⁴⁶V in the f7/2–p3/2 shell model with a Gaussian force

⁴⁶V is modelled as three protons and three neutrons outside an inert ⁴⁰Ca core, in the finite basis of the orbits 0f7/2 and 1p3/2 at ε = 0 and 2.1 MeV. They interact only through the force v exp(−r₁₂²/(0.8 b)²), for oscillator orbitals of length b, with v = −48, −32, −8 and 20 MeV in triplet-even, singlet-even, triplet-odd and singlet-odd states. Bound the ground-state energy E, the lowest of 4,280 levels.

Bounds are rounded outwards (lower ones down, upper ones up). Gaps come from the printed numbers, and each set of other percentages is rounded to sum to 100%, counting any unlisted rest.

Diagonal elements of the interaction V, in MeV:
f7/2–f7/2, J = 0…7: −1.67, −0.86, −0.66, −0.66, −0.35, −0.75, −0.25, −1.86
f7/2–p3/2, J = 2…5: −0.51, −0.84, −0.22, −1.77 (T = 0) and −0.86, −0.18, −0.34, −0.13 (T = 1)
p3/2–p3/2, J = 0…3: −1.30, −0.96, −0.47, −1.66
Between J = 0 pairs in f7/2, p3/2, V ≈ [−1.67, −0.56; −0.56, −1.30].

Average over all determinants of protons (f7/2)³, neutrons (f7/2)³. Pair counts times means of the unrounded V, isospin 0 then 1, are 5.0625·(−1.2025) + 9.9375·(−0.4086) for f7/2–f7/2. With Σε = 0, this centroid gives E ≤ −10.14.

H is the sum over 15 pairs of V + (ε₁ + ε₂)/5, whose lowest eigenvalues, with their (J, T), are at least −1.886 (0, 1), −1.858 (7, 0), −1.763 (5, 0) and −1.386 (3, 0). So E ≥ 15·(−1.886) ≥ −28.29. By Yang's bound one pair state holds at most 6·20/(2·24) = 5/2 pairs, so filling the multiplets gives E ≥ (15/2)·(−1.886) + (15/2)·(−1.858) ≥ −28.08.

Minimizing ⟨H⟩ over two-body density matrices that obey necessary conditions gives a lower bound. Coupled to good angular momentum, the matrix has 30 entries. D, Q and G require ⟨O†O⟩ ≥ 0 for O = aa, a†a† and a†a, and T1 and T2 require ⟨O†O + OO†⟩ ≥ 0 for a†a†a† and a†a†a, in blocks labelled by the rank and isospin of O. Where a row's optimum clearly violates a block not yet imposed, one is named.
conditions | blocks, largest size | E ≥ | gap | violated eigenvalue | time
D | 12, 3 | −28.29 | 314% | G(1, 0): −1.3 | 20 ms
DQ | 24, 3 | −28.29 | 314% | G(1, 0): −1.3 | 30 ms
DG | 28, 4 | −17.69 | 72% | T2(9/2, 1/2): −0.074 | 50 ms
DQG | 40, 4 | −17.69 | 72% | T2(9/2, 1/2): −0.074 | 60 ms
+T1 | 58, 12 | −17.69 | 72% | T2(9/2, 1/2): −0.074 | 0.1 s
+T2 | 79, 34 | −16.56 | 47% | – | 0.5 s
From above, Hartree–Fock (0.1 s) gives −13.64 and diagonalization (4,280 states, 0.2 s) gives −14.52. So −16.56 ≤ E ≤ −14.52 MeV, with the lower bound from the +T2 row, whose own certificate isn't printed. Gaps to that upper bound are shares of 4.38 MeV, the trial state's gain below the centroid.

In the trial state, the DQG certificate's squares make up its gap of 3.17 MeV (G 82%, D 18%). Of its 16 G blocks, these matter most. Listed, from unrounded values, are the lowest eigenvalue at the DQ optimum, the MeV lost if the block is dropped, its squares' value in the trial state, and the main transitions in its leading square.
block | eigenvalue | loss | value | transitions
(0, 1) | 0.27 | 5.0 | 1.49 | 52% f7/2→f7/2, 48% p3/2→p3/2
(5, 0) | −1.30 | 0.48 | 0.20 | 64% p3/2→f7/2, 25% f7/2→f7/2, 11% f7/2→p3/2
(3, 0) | −1.30 | 0.42 | 0.12 | 39% f7/2→f7/2, 29% p3/2→f7/2, 27% p3/2→p3/2
(1, 0) | −1.30 | 0.38 | 0.04 | 96% p3/2→p3/2, 4% f7/2→f7/2
(7, 0) | −1.30 | 0.32 | 0.23 | 100% f7/2→f7/2
(1, 1) | −0.22 | 0.24 | 0.44 | 55% f7/2→f7/2, 45% p3/2→p3/2
(2, 0) | −0.70 | 0.078 | 0.08 | 76% p3/2→f7/2, 23% f7/2→p3/2

The orbits' occupations (uncertified), and the number of pairs in the fullest J = 0 isotriplet, with I the total spin:
optimum | f7/2 | p3/2 | pairs | ⟨I²⟩
DQ | 5.20 | 0.80 | 15.00 | −339.5
DQG | 5.38 | 0.62 | 2.92 | 0.0
+T1 | 5.38 | 0.62 | 2.92 | 0.0
+T2 | 5.58 | 0.42 | 2.31 | 1.3
Hartree–Fock | 5.62 | 0.38 | 0.64 | 35.8
diagonalization | 5.73 | 0.27 | 2.18 | 0.0

The lowest level of each of these spins, with the same H, has these two lower bounds and upper bound:
I | DQG | +T2 | E ≤
0 | −17.69 | −16.46 | −14.52
1 | −17.68 | −16.56 | −13.79
2 | −17.66 | −16.52 | −13.87
3 | −17.63 | −16.45 | −14.08
4 | −17.60 | −16.34 | −13.93
5 | −17.54 | −16.20 | −14.07
6 | −17.47 | −16.02 | −14.01
These figures can't order I = 1, 2, 3, 4, 5 or 6 against I = 0.